A donor in a parabolic well and a perpendicular magnetic field

The confinement has ω_z = 1, and B = 0.2 lies along z. In effective atomic units and without spin, H = ½(p + A)² + ½z² − 1/r, with A = (−0.1y, 0.1x, 0). Enclose E, the lowest level with L_z = m = −2 and even parity under z → −z, in the 3D continuum.

Bounds, including intermediate ones, are rounded outwards (lower ones down, upper ones up). Gaps and percentages come from the printed numbers.

In this sector H = H₀ − 1/r with H₀ = ½p² + 0.005ρ² + ½z² − 0.2, where ρ² = x² + y². Its transverse frequency is 0.1. Its spectrum in the sector starts at E₀ = 3·0.1 + 0.5·1 − 0.2 = 0.6.

Dropping the harmonic terms leaves the Coulomb level n = 3, so E ≥ −1/18 − 0.2. By the diamagnetic inequality, 0.415(p + A)² − 1/r ≥ −0.5/0.83. The rest of H is at least 0.2231, so E ≥ −0.3794. The tangent 0.005ρ² ≥ 0.1519 − 1.155/ρ² turns |m| = 2 into 1.3 and n into 2.3, so dropping the well in z, E ≥ −0.1427. Giving 0.165p² to the attraction puts its level n = 3 at −(1/18)/0.33. Then H₀ − 0.165p² starts at 0.8·√0.67 − 0.2 ≥ 0.4548. Together, E ≥ 0.2864. From above, the trial function r² e^(−λr) with nℓ = 3d has ⟨H⟩ = 0.5λ² − (1/3)λ − 0.2 + 1.06/λ², and λ = 1.3 gives E ≤ 0.8389.

To prove E ≥ ε, show that H − ε has no negative eigenvalue. For a share t of the kinetic energy, write H − ε = [t(p² + λ²)/2 − 1/r] + W. The bracket is diagonal in the Sturmians, which are Coulomb functions with the common exponent λ and ⟨1/r⟩ = 1. Its entries are tλn − 1, with n = radial nodes + ℓ + 1, so only the first few are negative. If W ≥ 0, then W ≥ WP(PWP)⁻¹PW for any projector P (Aronszajn), and with P on a few Sturmians that leaves a finite matrix. For one function φ, with w = ⟨s, Wφ⟩ on each Sturmian s, the determinant changes sign, so that one negative eigenvalue is lifted, if ⟨φ, Wφ⟩ + Σw²/(tλn − 1) < 0. Sturmians left out of a table have w = 0.

Take t = 0.184, λ = 1.5 and ε = 0.313. Then H₀ − 0.092p² starts at 0.8·√0.816 − 0.2 ≥ 0.52266. That is at least ε + tλ²/2 = 0.52, so W ≥ 0. For the single Sturmian φ with nℓ = 3d,
  Wφ = [3.672/r − 1.638 + 0.005ρ² + ½z²]φ.
The table has each operator's element between s and φ at λ = 1. By scaling, w is their sum with the weights −1.638/1.5 = −1.092, 0.005/1.5³ ≈ 0.0014815 and 0.5/1.5³ ≈ 0.14815, plus 3.672 for s = φ.
s (nℓ) | overlap | ρ² | z² | w | tλn − 1 | w²/(tλn − 1)
3d | 3 | 36 | 6 | 1.338 | −0.172 | −10.41
4d | −√6/2 | −18√6 | −3√6 | 0.1834 | 0.104 | 0.3234
5d | 0 | 36√21/7 | 6√21/7 | 0.6168 | 0.38 | 1.001
5g | 0 | −30√7/7 | 30√7/7 | 1.663 | 0.38 | 7.278
6d | 0 | −9√14/7 | −3√14/14 | −0.1259 | 0.656 | 0.02416
6g | 0 | 3√70/7 | −3√70/7 | −0.5259 | 0.656 | 0.4216
The last column and ⟨φ, Wφ⟩ = 1.338 add up to −0.024 < 0. That lifts the bracket's only negative entry, so E ≥ 0.313.

A mixture φ = Σ c·s does better, at t = 0.22, λ = 1.2 and ε = 0.332. Then H₀ − 0.11p² starts at 0.8·√0.78 − 0.2 ≥ 0.50654. That covers ε + tλ²/2 = 0.4904. With ⟨X⟩ for ⟨s, Xφ⟩ at λ = 1.2,
  w = ⟨s, Wφ⟩ = 0.936·n·c − 1.252⟨1⟩ + 0.005⟨ρ²⟩ + 0.5⟨z²⟩.
s (nℓ) | c | ⟨1⟩ | ⟨ρ²⟩ | ⟨z²⟩ | w | tλn − 1 | w²/(tλn − 1)
3d | 20 | 48.979 | 395.12 | 45.308 | 19.468 | −0.208 | −1822.1
4d | 1 | −15.520 | −407.62 | −36.870 | 2.7019 | 0.056 | 130.36
5d | −1 | −5.7257 | 85.553 | −1.5200 | 2.1563 | 0.32 | 14.530
5g | −3 | −11.182 | −220.54 | 24.666 | 11.190 | 0.32 | 391.30
6d | 0 | 2.0412 | 118.43 | 11.608 | 3.8406 | 0.584 | 25.257
6g | −1 | −1.04715 | 35.3670 | 26.3218 | 9.0328 | 0.584 | 139.71
7d | 0 | 0 | −84.921 | 0.41845 | −0.21538 | 0.848 | 0.0547
7g | 0 | 1.95434 | 74.8630 | 4.69288 | 0.27392 | 0.848 | 0.0885
7i | 0 | 0 | 41.010 | −41.010 | −20.300 | 0.848 | 485.96
8d | 0 | 0 | 18.967 | −3.9321 | −1.8712 | 1.112 | 3.15
8g | 0 | 0 | −45.913 | −20.276 | −10.368 | 1.112 | 96.669
8i | 0 | 0 | 25.682 | −25.682 | −12.713 | 1.112 | 145.34
9d | 0 | 0 | −1.06194 | 1.06194 | 0.52566 | 1.376 | 0.201
9g | 0 | 0 | 8.7700 | 5.9102 | 2.9990 | 1.376 | 6.5363
9i | 0 | 0 | −13.3798 | 13.3798 | 6.6230 | 1.376 | 31.878
Here Σ cw = 347.3 and the last column sums to −351.1. Their total is negative, so E ≥ 0.332.

Now P takes all Sturmians with n ≤ N. The upper bound is Rayleigh–Ritz's in the same shells, with its own λ, and both are checked in interval arithmetic.
N | functions | λ | t | lower | upper | gap/binding | seconds, given λ
3 | 1 | 1.5 | 0.184 | 0.313 | 0.84 | 2.3 | 0.02
4 | 2 | 1.2 | 0.234 | 0.329 | 0.79 | 2.0 | 0.01
5 | 4 | 1.7 | 0.14 | 0.339 | 0.53 | 0.83 | 0.02
7 | 9 | 2 | 0.102 | 0.354 | 0.430 | 0.33 | 0.02
9 | 16 | 1.5 | 0.154 | 0.3625 | 0.395 | 0.14 | 0.03
12 | 30 | 2 | 0.0965 | 0.3673 | 0.3782 | 0.047 | 0.03
16 | 56 | 2.5 | 0.06547 | 0.36875 | 0.3703 | 0.0067 | 0.05
22 | 110 | 2.5 | 0.06537 | 0.369109 | 0.369166 | 2.5e-4 | 0.08
30 | 210 | 3 | 0.04707 | 0.36912679 | 0.36912761 | 3.6e-6 | 0.4
42 | 420 | 4 | 0.027 | 0.3691272745 | 0.3691272844 | 4.3e-8 | 0.6
The binding energy obeys 0.2308727156 ≤ E₀ − E ≤ 0.2308727255, and relative gaps use its lower end. The earlier lower bounds fall short of the best upper one by 271% (free atom), 324% (diamagnetic inequality), 222% (tangent), 36% (shared kinetic energy), 24% (one-function projection) and 16% (mixture). For a host like ZnSe (mass 0.16, permittivity 9) the energy unit is 53.8 meV, so this level lies about 12.4 meV below E₀ at 14.9 T.

Keeping only the lowest angular momenta, at N = 22 and the same λ, with t searched afresh:
max ℓ | its weight in ψ at N = 42 (uncertified) | lower | upper
2 | 0.7076 | 0.288 | 0.78
4 | 0.2001 | 0.335 | 0.52
6 | 0.0639 | 0.354 | 0.427
8 | 0.0199 | 0.3629 | 0.393
10 | 0.0060 | 0.3666 | 0.3780

The best Ritz function's moments (uncertified), with the first trial's in brackets, are ⟨1/r⟩ ≈ 0.258 (0.433), ⟨ρ²⟩ ≈ 20.4 (7.10) and ⟨z²⟩ ≈ 0.495 (1.18).

Other levels, bounded the same way:
sector | level | lower | upper | level − E ≥ | ≤
m = 0, even in z | 1 | −0.23872 | −0.23869 | −0.60785 | −0.60781
m = 0, odd in z | 1 | 1.08205 | 1.08206 | 0.71292 | 0.71294
m = −1, even in z | 1 | 0.25991 | 0.25993 | −0.10922 | −0.10919

The sector's lowest level of H + gρ² is concave in g, and its slope is the mean ⟨ρ²⟩. So the chords between lower bounds at ±g and E ≤ 0.3691272844 enclose that mean.
g | lower at g | lower at −g | mean ≥ | ≤
0.002 | 0.4071953626 | 0.3246228160 | 19.0 | 22.3
0.0001 | 0.3711559257 | 0.3670831605 | 20.28 | 20.45
0.00002 | 0.3695342291 | 0.3687197014 | 20.347 | 20.380
The magnetic moment is −dE/dB = 1 − 0.05⟨ρ²⟩, so it lies between −0.0190 and −0.0173.